Branching on symmetry in a 2-RDM bound: 9 electrons in 8 orbitals of the radical N#C[CH]O

The radical C₂H₂NO (SMILES N#C[CH]O, with its heavy atoms numbered from the left). It lies in the xy plane. Bond lengths in Å: N–C2 1.16; C2–C3 1.37. We keep 9 electrons in 8 localized ROHF/6-31G* orbitals of the doublet, and freeze the other 20. Filled in the mean field: 1 = σ(C2–C3), 2 = sp(N), 3 = πz(N–C2), 4 = π(N–C2). Half filled: 5 = pz(N) − pz(C3). Empty: 6 = π*(N–C2), 7 = πz*(N–C2–C3), 8 = σ*(C2–C3).

H = Σ h_pq E_pq + ½ Σ (pq|rs)(E_pq E_rs − δ_qr E_ps), where E_pq = a_p†a_q + b_p†b_q, and a and b annihilate up and down electrons. Our bounds are for this finite model, defined by these rounded integrals, with h_pq = h_qp, (pq|rs) = (qp|rs) = (rs|pq) and all others zero. Repulsion integrals under 12 were replaced by their mean field. All energies are in millihartree.
h11 = −4163, h22 = −3914, h33 = −3875, h44 = −3883, h55 = −2842, h66 = −3635, h77 = −3435, h88 = −2868, h12 = 23, h14 = 7, h18 = −282, h24 = 1, h28 = −53, h35 = −183, h37 = −13, h46 = −109, h57 = −404, h68 = 2
(11|11) = 759, (11|22) = 245, (11|33) = 394, (11|44) = 387, (11|55) = 461, (11|66) = 426, (11|77) = 455, (11|88) = 697, (22|22) = 764, (22|33) = 464, (22|44) = 469, (22|55) = 243, (22|66) = 511, (22|77) = 444, (22|88) = 244, (33|33) = 507, (33|44) = 473, (33|55) = 305, (33|66) = 485, (33|77) = 489, (33|88) = 387, (44|44) = 522, (44|55) = 287, (44|66) = 529, (44|77) = 459, (44|88) = 381, (55|55) = 453, (55|66) = 304, (55|77) = 349, (55|88) = 471, (66|66) = 566, (66|77) = 488, (66|88) = 418, (77|77) = 508, (77|88) = 455, (88|88) = 698
(13|13) = 25, (14|14) = 21, (15|15) = 44, (16|16) = 31, (17|17) = 26, (18|18) = 149, (23|23) = 37, (24|24) = 37, (25|25) = 13, (26|26) = 60, (27|27) = 46, (34|34) = 20, (35|35) = 54, (36|36) = 15, (37|37) = 122, (38|38) = 13, (46|46) = 153, (47|47) = 13, (48|48) = 13, (57|57) = 73, (58|58) = 27, (67|67) = 20, (68|68) = 25, (78|78) = 32
(11|35) = −76, (11|37) = −103, (11|46) = −122, (11|57) = −31, (22|18) = 38, (22|28) = 29, (22|35) = 111, (22|37) = 132, (22|46) = 167, (22|57) = 119, (33|18) = 68, (33|35) = 56, (33|46) = 22, (33|57) = 79, (44|18) = 75, (44|28) = 12, (44|35) = 52, (44|46) = 26, (44|57) = 74, (55|18) = −68, (55|35) = −53, (55|46) = −31, (55|57) = −69, (66|18) = 87, (66|28) = 13, (66|35) = 49, (66|46) = 27, (66|57) = 78, (77|18) = 66, (77|35) = 27, (77|37) = −21, (77|57) = 55, (88|35) = −72, (88|37) = −96, (88|46) = −116, (88|57) = −49
(13|15) = −27, (13|17) = −19, (13|38) = 12, (13|78) = −26, (14|16) = −24, (14|48) = 13, (14|68) = −21, (15|58) = −25, (15|78) = 28, (16|48) = −18, (16|68) = 26, (17|38) = −17, (17|78) = 21, (18|35) = 22, (18|37) = −47, (18|46) = −35, (18|57) = 59, (23|25) = 21, (23|27) = 38, (24|26) = 44, (25|27) = 24, (34|67) = 18, (35|37) = 52, (35|46) = 58, (35|57) = 50, (36|47) = 14, (37|46) = 107, (37|57) = 24, (38|78) = −14, (46|57) = 38, (48|68) = −17

We want a narrow window on the energy E of the lowest doublet. Does symmetry help more than further positivity conditions? The variational 2-RDM (two-electron reduced density matrix) lower bound, or bootstrap, is a semidefinite program. Its unknowns are the one- and two-body moments (expectation values), and it minimizes ⟨H⟩ under conditions that the true state meets. The moments that it finds, the minimizer, need not be those of any state. They can be taken real, and averaged over spin rotations and the changes of orbitals' signs that leave H unchanged. For an open shell, averaging over rotations makes the program smaller but the bound weaker. We start with the sum rules ⟨N⟩ = 9, ⟨E_pq N⟩ = 9⟨E_pq⟩ and ⟨S²⟩ = ¾, and with ⟨O†O⟩ ≥ 0 for every O that removes two electrons (the P condition), adds two (Q) or moves one (G). Our plan from the start is to branch on a symmetry. In the first step we compare that with some cheap conditions, and then we set a target for the gap. At each later step we try further conditions, going on to larger ones, up to a limit, if none gains much. We shortlist them by their results, and from that list keep the cheapest that meets the target, or else the cheapest that gains at least three quarters as much as the best.

For orbital 1, say, α1 = a1†a1, β1 = b1†b1, α1′ = 1 − α1, n1 = E11, m1 = 2 − n1, q1 = n1 − 1, S1 is its spin, and z1, s1 and d1 project on zero, single and double occupation. A configuration lists the number of electrons in each orbital. The upper bound comes from a trial state, here the lowest doublet eigenvector, at −20130.125. Its main configurations, with their weights rounded down, are 22221000 91.9%, 22201200 1.5%, 22111110 1.5%, 22121010 1.3%, 22021020 0.89%, 22112100 0.46%. Numbers are computed in floating point unless they are called proved. Proved bounds are rounded outwards. Unproved energies and gains can be off by 1 in their last digit, as we round them so that they add up. Working uses the printed numbers, an expectation value given without working uses the unrounded moments, and a 0 may be a small number rounded.

Step 1. P, Q and G give −20148.640, which leaves a gap of 18.515. We show a few of the moments, rounded, in units of 10⁻³. We mostly pick ones that differ a lot from the trial state's, or that a test below depends on.
moment | meaning | trial state | minimizer
d7 | πz*(N–C2–C3) doubly occupied | 11 | 26
q5 | excess electrons in orbital 5 | 9 | 23
m3n7 | holes in πz(N–C2) times electrons in πz*(N–C2–C3) | 76 | 108
S4·S5 | spin correlation of π(N–C2) and orbital 5 | 0 | 13
S5·S7 | spin correlation of orbital 5 and πz*(N–C2–C3) | −9 | −24
E73 | an electron from πz(N–C2) to πz*(N–C2–C3) | −16 | −14
E73E64 | electrons from πz(N–C2) to πz*(N–C2–C3) and from π(N–C2) to π*(N–C2) | −232 | −268
Against the trial state, the minimizer changes the terms of H that move no electrons by +24.01. Among the others, it saves most on moving two electrons from πz(N–C2) and π(N–C2) to π*(N–C2) and πz*(N–C2–C3) (−7.68), then an electron from πz(N–C2) to πz*(N–C2–C3) (−7.17), then an electron from orbital 5 to πz*(N–C2–C3) (−5.01).

To find the numbered tests, we scan thousands of simple inequalities at the minimizer, and pick a few that it breaks, favouring short ones with a large estimated gain.

(1) An odd number of electrons in πz(N–C2), orbital 5 and πz*(N–C2–C3) leaves a net spin. With Y = m3 − q5 − n7 and T = S3 + S5 + S7, Y + 2Tz is odd, so its square is at least 1, and averaging over rotations gives 3Y² + 4T² ≥ 3.
⟨Y²⟩ = ⟨1 + m3 + n7 + 2 z3 − s5 + 2 d7 − 2 m3q5 − 2 m3n7 + 2 q5n7⟩ = 1000 + 79 + 66 + 2(20) − 974 + 2(26) − 2(17) − 2(108) + 2(−3) = 7
⟨T²⟩ = ⟨¾ s3 + ¾ s5 + ¾ s7 + 2 S3·S5 + 2 S3·S7 + 2 S5·S7⟩ = ¾(38) + ¾(974) + ¾(14) + 2(−9) + 2(−7) + 2(−24) = 689.5
⟨3Y² + 4T² − 3⟩ = 3(7) + 4(689.5) − 3000 = −221, which is impossible. The trial state gives 40. Mixing in 221/261 ≈ 85% of the trial state would repair it, so alone it can close at most that much of the gap.

Erdahl's T1 condition is ⟨O†O + OO†⟩ ≥ 0 for any sum O of products of three annihilators. The three-body terms cancel. T2 is like T1, but for products of a creator followed by two annihilators. Braces limit O to some orbitals. Three sets in braces give the orbitals for each of O's three factors. Doublet or quartet limits O to that spin.
A condition's cost is its number of Lagrange multipliers: one for an equation or inequality, and r(r + 1)/2 for each spin block with r rows, which makes 6304 for P, Q and G. Its least eigenvalue is that of its matrix at the current minimizer, in the moments' units, with a row for each distinct product of operators. Its gain is the rise in the bound when we add it and solve again.
To search for good orbitals for a type of condition, we estimate the gains of many choices, solve with up to three of the most promising, and list the best. Other candidates may just take the orbitals of a numbered test. In all we solve with 10 conditions, and list 6.
condition | cost | least eigenvalue | gain
(1) alone | 1 | – | 1.004
(1) for every choice of orbitals | 56 | – | 1.448
quartet T1 on {1,3,4,5,6,7,8} | 630 | −9.4 | 2.516
T1 on {3,4,5}{3,4,7}{3,5,6,7} | 650 | −15 | 3.046
doublet T2 on {4,6,7}†{3,6,7}{3,5,6,7} | 1035 | −16 | 3.016
quartet T2 on {3,4,5,6,7} | 1275 | −18 | 3.392

Now consider symmetry. Every term of H changes the number of electrons in {3,5,7} by an even amount, so an eigenstate can be taken to have a definite parity there, which is that of the number of singly occupied orbitals.
{3,5,7} is odd in the trial state, which requires four inequalities. The minimizer does worst on 1 − s3 − s5 + s7 ≥ 0, with ⟨1 − s3 − s5 + s7⟩ = 1000 − 38 − 974 + 14 = 2, which passes this test.

We can ask that a few orbitals have a positive reduced density matrix, with only the electron numbers and spins that the other orbitals can complete. Its higher moments are new unknowns, shared with any other condition on those orbitals.
We can add the density matrix of such a set with both parities, or branch: solve once with only its even states and once with only its odd ones, and take the lower of the two bounds.
orbitals | both parities | even | odd | gain
{3,5,7} | −20146.295 | −19985.597 | −20145.751 | 2.889
As planned, we branch on {3,5,7}, which gains less than the best of the conditions above, even though we put a low cap on their cost. The density matrix with both parities already gives 2.345 of that gain. Adding all of T1 instead would gain 10.474 at a cost of 15792. The even branch is already above the trial state, so only the odd one needs more work, and its gap is 15.626. We set a target of 5. From now on, a density matrix keeps only the states that can occur in that branch.

Step 2.
moment | meaning | trial state | minimizer
z1 | σ(C2–C3) empty | 3 | 8
m1n6 | holes in σ(C2–C3) times electrons in π*(N–C2) | 2 | 23
m1n7 | holes in σ(C2–C3) times electrons in πz*(N–C2–C3) | 5 | 20
S4·S5 | spin correlation of π(N–C2) and orbital 5 | 0 | 13
E63E74 | electrons from πz(N–C2) to π*(N–C2) and from π(N–C2) to πz*(N–C2–C3) | 47 | −1

The negative eigenvalues of the whole T1 matrix, over spin orbitals, add up to −268 in those units, with most weight on products of the orbitals 178 (7%), 456 (6%), 158 (5%) and 168 (5%). Those of T2 add up to −1347, led by 6†46 (3%), 3†18 (2%), 4†46 (2%) and 7†46 (2%).

(2) The spin of orbital 5 can couple to π(N–C2) only while that holds one electron, and S4·S5 is −¾ in a singlet and ¼ in a triplet. So S4·S5 ≤ ¼ s4.
⟨¼ s4 − S4·S5⟩ = ¼(28) − 13 = −6, which is impossible. The trial state gives 6.1. So alone it can close at most 6/12.1 ≈ 50% of the gap.

(3) An odd number of electrons in σ(C2–C3), πz*(N–C2–C3) and σ*(C2–C3) leaves a net spin. With Y = m1 − n7 − n8 + 1 and T = S1 + S7 + S8, Y + 2Tz is odd, so 3Y² + 4T² ≥ 3.
⟨Y²⟩ = ⟨1 + 3 m1 − n7 − n8 + 2 z1 + 2 d7 + 2 d8 − 2 m1n7 − 2 m1n8 + 2 n7n8⟩ = 1000 + 3(19) − 69 − 19 + 2(8) + 2(14) + 2(7) − 2(20) − 2(33) + 2(13) = 947
⟨T²⟩ = ⟨¾ s1 + ¾ s7 + ¾ s8 + 2 S1·S7 + 2 S1·S8 + 2 S7·S8⟩ = ¾(4) + ¾(41) + ¾(5) + 2(2) + 2(−3) + 2(−4) = 27.5
⟨3Y² + 4T² − 3⟩ = 3(947) + 4(27.5) − 3000 = −49, which is impossible. The trial state gives 16.5. So alone it can close at most 49/65.5 ≈ 75% of the gap.

(4) W = 2 S1·S8 + S1·S3 vanishes unless σ(C2–C3) has an unpaired electron. If only orbital 8 has one too, W ≥ −3/2, and if only 3 has, W ≥ −¾. If both have, W is ¾ in the quartet and −¾ ± ½√3 in the doublets. So, rounding down, W ≥ −(13/8) s1.
⟨(13/8) s1 + 2 S1·S8 + S1·S3⟩ = (13/8)(4) + 2(−3) + (−4) = −3.5, which is impossible. The trial state gives 4.1.

A density matrix has a row for each allowed state. Higher moments are chosen to make the least eigenvalue as large as possible, even where kept conditions share them.
We solve with 21 conditions, and list 12. From a long list like this one we also drop some at random, but never the best of all.
condition | cost | least eigenvalue | gain
(3) alone | 1 | – | 0.321
(2) alone | 1 | – | 0.042
(2) for every choice of orbitals | 56 | – | 0.138
(3) for every choice of orbitals | 56 | – | 0.447
density matrix of {1,3,8} | 105 | −0.27 | 0.461
T1 on {1,5,7,8} | 220 | −3.8 | 1.545
quartet T2 on {1,3,7,8} | 300 | −3.5 | 2.375
T1 on {1,8}{1,3,8}{3,5,7,8} | 328 | −4.3 | 2.595
quartet T2 on {3,4,5,6,7} | 1275 | −6.0 | 1.151
density matrices of {1,3,7,8} and {1,4,6,8} | 1871 | −0.12 | 5.255
T1 on {1,3,4,6,7,8} | 2695 | −5.5 | 4.099
quartet T2 on {1,2,3,4,5,6,7,8}†{1,5,6,8}{4,5,6,8} | 3240 | −4.6 | 3.467
We keep the density matrices of {1,3,7,8} and {1,4,6,8}, and the gap falls to 10.371.

Step 3. The unit is now 10⁻⁴.
moment | meaning | trial state | minimizer
m4n6 | holes in π(N–C2) times electrons in π*(N–C2) | 928 | 1061
S4·S5 | spin correlation of π(N–C2) and orbital 5 | −5 | 138
S5·S6 | spin correlation of orbital 5 and π*(N–C2) | 1 | −95
E34E76 | electrons from π(N–C2) to πz(N–C2) and from π*(N–C2) to πz*(N–C2–C3) | −46 | −156
E63E74 | electrons from πz(N–C2) to π*(N–C2) and from π(N–C2) to πz*(N–C2–C3) | 471 | 22

The negative eigenvalues of T1 add up to −1477, led by 456 (11%), 457 (8%), 356 (5%) and 347 (4%). Those of T2 add up to −7454, led by 4†45 (3%), 6†46 (3%), 4†46 (3%) and 5†46 (3%).

(5) This tests the amplitude for moving two electrons from π(N–C2) and π*(N–C2) to πz(N–C2) and πz*(N–C2–C3) with the T1 operators u = a4b4a6, v = a2b2a6, w = a3a4b7 and x = b3a4a7, writing (u,v) for ⟨u†v + vu†⟩.
(u,u) = ⟨α4β4α6 + α4′β4′α6′⟩ = ⟨½ n6 + z4 − ½ m4n6⟩ = ½(700) + 196 − ½(1061) = 15.5
(v,v) = ⟨α2β2α6 + α2′β2′α6′⟩ = ⟨½ n6 + z2 − ½ m2n6⟩ = ½(700) + 41 − ½(129) = 326.5
(w,w) = ⟨α3α4β7 + α3′α4′β7′⟩ = ⟨½ n7 + ¼ m3m4 − ¼ m3n7 − ¼ m4n7 + ⅓ S3·S4 − ⅓ S3·S7 − ⅓ S4·S7⟩ = ½(669) + ¼(355) − ¼(902) − ¼(350) + ⅓(−102) − ⅓(−69) − ⅓(60) ≈ 79
(x,x) = ⟨β3α4α7 + β3′α4′α7′⟩ = ⟨½ n7 + ¼ m3m4 − ¼ m3n7 − ¼ m4n7 − ⅓ S3·S4 − ⅓ S3·S7 + ⅓ S4·S7⟩ = ½(669) + ¼(355) − ¼(902) − ¼(350) − ⅓(−102) − ⅓(−69) + ⅓(60) ≈ 187
(u,v) = ⟨a4†b4†b2a2⟩ = ⟨½ E42²⟩ = ½(145) = 72.5
(u,w) = ⟨a3†b7†b4a6⟩ = ⟨⅙ E34E76 + ⅓ E74E36⟩ = ⅙(−156) + ⅓(−29) ≈ −36
(u,x) = ⟨−a7†b3†b4a6⟩ = ⟨−⅓ E34E76 − ⅙ E74E36⟩ = −⅓(−156) − ⅙(−29) ≈ 57
(v,w) = 0
(v,x) = 0
(w,x) = ⟨−a3†b7†b3a7⟩ = ⟨⅔ S3·S7⟩ = ⅔(−69) = −46
For O = 5u − v + w − x, (O,O) = 25(15.5) + 326.5 + 79 + 187 − 10(72.5) + 10(−36) − 10(57) − 2(0) + 2(0) − 2(−46) = −583, which is impossible. The trial state gives 384.

T2′ extends T2 by letting each of its two squares add its own single annihilators, on any of the same orbitals, to O.
We solve with 14 conditions, and list 9.
condition | cost | least eigenvalue | gain
(5) with any coefficients | 10 | −21 | 0.064
T1 on {2,4}{6,7}{2,3,4} | 157 | −21 | 0.064
quartet T2 on {3,4,5,6,7}†{3,6,7}{4,6,7} | 465 | −35 | 0.331
density matrix of {3,4,6,7} | 937 | −0.96 | 1.225
quartet T2 on {3,4,5,6,7} | 1275 | −53 | 0.607
T1 on {1,3,4,6,7,8} | 2695 | −30 | 0.591
quartet T2 on {1,3,4,5,6,7} | 4095 | −54 | 0.698
T1 on {1,3,4,5,6,7,8} | 6958 | −100 | 2.386
T2′ on {3,4,5,6,7}†{5,6,7}{3,4,5,6,7} | 7705 | −161 | 2.058
The last addition has cut the gain of T1 on {1,3,4,6,7,8} from 4.099 to 0.591. We keep T1 on {1,3,4,5,6,7,8}, and the gap falls to 7.985.

Step 4.
moment | meaning | trial state | minimizer
m2 | holes in sp(N) | 60 | 116
m1m2 | holes in σ(C2–C3) times holes in sp(N) | 1 | 116
m4n6 | holes in π(N–C2) times electrons in π*(N–C2) | 928 | 1024
S2·S5 | spin correlation of sp(N) and orbital 5 | 0 | 14
E63E74 | electrons from πz(N–C2) to π*(N–C2) and from π(N–C2) to πz*(N–C2–C3) | 471 | 255
Against the trial state, the minimizer changes the terms of H that move no electrons by +12.50. Among the others, it saves most on moving two electrons from πz(N–C2) and π(N–C2) to π*(N–C2) and πz*(N–C2–C3) (−5.15), then two electrons from σ(C2–C3) and orbital 5 to πz*(N–C2–C3) and σ*(C2–C3) (−1.89), then a pair from sp(N) to π*(N–C2) (−1.68).

The negative eigenvalues of T1 add up to −464, led by 267 (11%), 466 (9%), 278 (6%) and 246 (5%). Those of T2 add up to −3565, led by 4†27 (3%), 6†46 (3%), 4†46 (3%) and 3†27 (2%).

(6) While sp(N) holds one electron, the other orbitals have spin 0 or 1, to make ½ in all. Then S2·S = ½(S² + S2² − (S − S2)²) is ¾ or −¼. So S2·S ≤ ¾ s2.
⟨S2·S⟩ = ⟨¾ s2 + S1·S2 + S2·S3 + S2·S4 + S2·S5 + S2·S6 + S2·S7 + S2·S8⟩ = ¾(6) + (−3) + 11 + (−1) + 14 + 8 + 13 + (−4) = 42.5
⟨¾ s2 − S2·S⟩ = ¾(6) − 42.5 = −38, which is impossible. The trial state gives 0.

(7) This tests the amplitude for moving a pair from sp(N) to π*(N–C2) with the T1 operators u = a4a6b6, v = a3a6b7, w = b3a6a7 and x = a2b2a4.
(u,u) = ⟨α4α6β6 + α4′α6′β6′⟩ = ⟨½ m4 + d6 − ½ m4n6⟩ = 24
(v,v) = ⟨α3α6β7 + α3′α6′β7′⟩ = ⟨½ m3 − ¼ m3n6 − ¼ m3n7 + ¼ n6n7 + ⅓ S3·S6 − ⅓ S3·S7 − ⅓ S6·S7⟩ = 210
(w,w) = ⟨β3α6α7 + β3′α6′α7′⟩ = ⟨½ m3 − ¼ m3n6 − ¼ m3n7 + ¼ n6n7 − ⅓ S3·S6 − ⅓ S3·S7 + ⅓ S6·S7⟩ = 130
(x,x) = ⟨α2β2α4 + α2′β2′α4′⟩ = ⟨1 − m2 − ½ m4 + z2 + ½ m2m4⟩ = 9651
(u,v) = ⟨a3†b7†b6a4⟩ = ⟨⅓ E34E76 + ⅙ E74E36⟩ = −36
(u,w) = ⟨−a7†b3†b6a4⟩ = ⟨−⅙ E34E76 − ⅓ E74E36⟩ = 23
(u,x) = ⟨a6†b6†b2a2⟩ = ⟨½ E62²⟩ = −534
(v,w) = ⟨−a3†b7†b3a7⟩ = ⟨⅔ S3·S7⟩ = −51
(v,x) = 0
(w,x) = 0
For O = 18u + 2v − 2w + x, (O,O) = 324(24) + 4(210) + 4(130) + 9651 + 72(−36) − 72(23) + 36(−534) − 8(−51) + 4(0) − 4(0) = −4277, which is impossible. The trial state gives 2215.

We solve with 12 conditions, and list 11.
condition | cost | least eigenvalue | gain
(6) alone | 1 | – | 0.254
(6) for every choice of orbitals | 8 | – | 0.254
(7) with any coefficients | 10 | −13 | 0.093
quartet T2 on {1,2,4,6,8} | 1275 | −17 | 0.120
quartet T1 | 1596 | −2.4 | 0.009
T2′ on {3,4,5,6,7}†{5,6,7}{3,4,5,6,7} | 7705 | −45 | 1.434
T2 on {2,3,4,5,6}†{3,6,7}{2,4,5,6} | 8210 | −23 | 0.494
all of T1 | 15792 | −31 | 0.956
T2 on {2,3,4,5,6,7}†{3,4,6,7}{2,3,4,5,6} | 20961 | −43 | 1.475
quartet T2 | 25200 | −22 | 0.820
T2′ on {2,3,4,5,6,7} | 30201 | −73 | 3.044
We keep T2′ on {2,3,4,5,6,7}, and the gap falls to 4.941.

That meets the target. Without branching, the same additions and the density matrix of {3,5,7} with both parities would leave 4.957. For comparison, the odd branch would leave 7.705 with all of T1 at a cost of 15792, or 1.381 with all of T2′ at a cost of 164856.

For the member of the multiplet with Sz = S, which S₊ annihilates, instead of the average over rotations, P, Q and G alone would cost 18200 and leave an energy gap of 10.453.

For the conditions that we kept, the Lagrange multipliers write H as a constant plus terms with nonnegative expectation values (a sum-of-squares certificate, too long to print). Rounding them and the trial state, checking in exact arithmetic and rounding the result outwards proves that the even branch is at least −19985.597, and that −20135.066 ≤ E ≤ −20130.124.
Evaluating the certificate in the trial state shows where the remaining gap is, rounded so as to add up: 0.107 in P, 0.108 in Q, 1.854 in G, 0.061 in the density matrix of {3,5,7}, 0.654 in the density matrices of {1,3,7,8} and {1,4,6,8}, 0.687 in T1 on {1,3,4,5,6,7,8} and 1.470 in T2′ on {2,3,4,5,6,7}.